Enclosing the natural occupation numbers of quartet LiC

LiC has a bond of 1.88 Å, with z pointing from Li to C. Ĥ is the Coulomb Hamiltonian of 5 electrons (4 more are frozen) in 8 orbitals: 3σ² 4σ¹ 1π² of Hartree–Fock (ROHF) in cc-pVTZ, and the 4 virtual combinations closest to the ANO-RCC-MB space. Its rounded integrals define a finite-basis problem, not the continuum one. Energies are in mEh, with totals counted from E(ROHF) = −45.194 Eh. The spin-averaged Fock levels are 3σ −608 (81% on C), 4σ −56 (98% on C), 1π −39 (90% on C), 5σ 15 (99% on Li), 2π 126 (90% on Li) and 6σ 244 (80% on Li). Percentages are uncertified weights of orbitals on atoms and, below, of vectors in excitations i → a of the ROHF determinant (only the largest are listed).

ψ is the lowest of 144 ⁴A₂ states (in C₂v), and n₁ ≥ … ≥ n₈ are the eigenvalues of its spin-summed one-electron density matrix. Given sharp floors L under its energy and β under the next level, bound them from the energies E and occupations of trial states φ: configuration interaction truncated by excitation rank. Bounds are rounded outwards. Widths are taken from the printed bounds; other table entries, intermediate steps and diagnostics use unrounded values.

As an exception, sums of occupations come from their rounded bounds. The margin (±) from Weyl's inequality is rounded up.

The second ⁴A₂ level (84% 4σ → 5σ), rounded down, is β = 122. A verified Cholesky factorization of Ĥ − β plus a rank-one term proves that only ψ lies below it (this step needs the whole matrix, and is not timed below). A converged Temple bound gives L ≈ −13.548. By Eckart, the angle between φ and ψ has sin²θ ≤ (E − L)/(β − L). Half of any orbital's occupation is a probability, sin²α, and no measurement separates two states by more than their angle, so α moves by at most θ. By min–max this holds for each n_k.

CISD lies 0.61418 above L, so θ ≤ arcsin √(0.61418/135.548) ≈ 0.06737. Its n₅ = 0.0117 has α = 0.0765, so ψ's lies between 2 sin²(0.0765 − θ) and 2 sin²(0.0765 + θ), in [0.0001, 0.0412]. Its n₁ = 1.9818 has α = 1.4752, so ψ's lies between 2 sin²(1.4752 − θ) and 2 sin²(1.4752 + θ), in [1.947, 1.999]. Weyl's inequality with the trace distance gives only n₅ = 0.0117 ± 0.135, which does not even prove it positive. The last column divides by the uncertified true n₅ = 0.0133.
φ | dimension | ms to find φ | E − L | θ ≤ | true θ (uncertified) | n₁ of φ | of ψ | n₅ of φ | of ψ | width/n₅
ROHF | 1 | <0.1 | 13.5 | 0.322 | 0.15 | 2 | [1.800, 2] | 0 | [0, 0.200] | 15
CIS | 14 | 0.1 | 12.5 | 0.309 | 0.15 | 1.9982 | [1.779, 2] | 0.0017 | [0, 0.220] | 17
CISD | 59 | 0.2 | 0.614 | 0.0674 | 0.023 | 1.9818 | [1.947, 1.999] | 0.0117 | [0.0001, 0.0412] | 3.1
CISDT | 116 | 0.3 | 0.00140 | 0.00322 | 0.00081 | 1.9800 | [1.9787, 1.9813] | 0.0133 | [0.0122, 0.0144] | 0.17
CISDTQ | 142 | 0.5 | 0.000166 | 0.00111 | 0.00023 | 1.9800 | [1.97956, 1.98045] | 0.0133 | [0.01294, 0.01367] | 0.055

With CISDTQ's θ ≤ 0.00111:
occupation | φ's natural orbital | in φ | α | in ψ
n₁ | 100% 3σ | 1.9800 | 1.4707 | [1.97956, 1.98045]
n₂ | 100% 4σ | 0.9985 | 0.7847 | [0.9963, 1.0008]
n₃, n₄ | 100% 1π | 0.9944 | 0.7826 | [0.9921, 0.9967]
n₅ | 89% 6σ | 0.0133 | 0.0817 | [0.01294, 0.01367]
n₆, n₇ | 100% 2π | 0.0091 | 0.0676 | [0.00882, 0.00942]
n₈ | 88% 5σ | 0.0011 | 0.0237 | [0.00102, 0.00124]

The weak occupations, from n₅ on, add up to [0.0316, 0.0338], while 5 less the others gives [0.025, 0.040]. Between 0.02 and 1.98, a common rule for choosing active orbitals, lie n₂ to n₄, and n₁ remains undecided. Lowering L by 0.1 would widen n₅ to [0.005, 0.024], by 1 to [0, 0.056] and by 10 to [0, 0.232].

Varying Li–C, with new orbitals, CISDTQ gives:
Li–C | E − L | β − L | θ ≤ | n₁ of φ | of ψ | n₅ of φ | of ψ
1.60 Å | 0.000153 | 147 | 0.00103 | 1.9818 (3σ) | [1.98145, 1.98223] | 0.0109 (6σ) | [0.01058, 0.01119]
1.88 Å | 0.000166 | 136 | 0.00111 | 1.9800 (3σ) | [1.97956, 1.98045] | 0.0133 (6σ) | [0.01294, 0.01367]
2.20 Å | 0.000133 | 113 | 0.00109 | 1.9774 (3σ) | [1.97694, 1.97787] | 0.0184 (6σ) | [0.01795, 0.01878]
2.50 Å | 8.93×10⁻⁵ | 91 | 0.000990 | 1.9748 (3σ) | [1.97436, 1.97525] | 0.0250 (6σ) | [0.02457, 0.02546]
3.00 Å | 5.94×10⁻⁵ | 59 | 0.00101 | 1.9678 (3σ) | [1.9672, 1.9683] | 0.0412 (6σ) | [0.0406, 0.0419]

So n₅ rises at each step from 1.60 Å to 3.00 Å.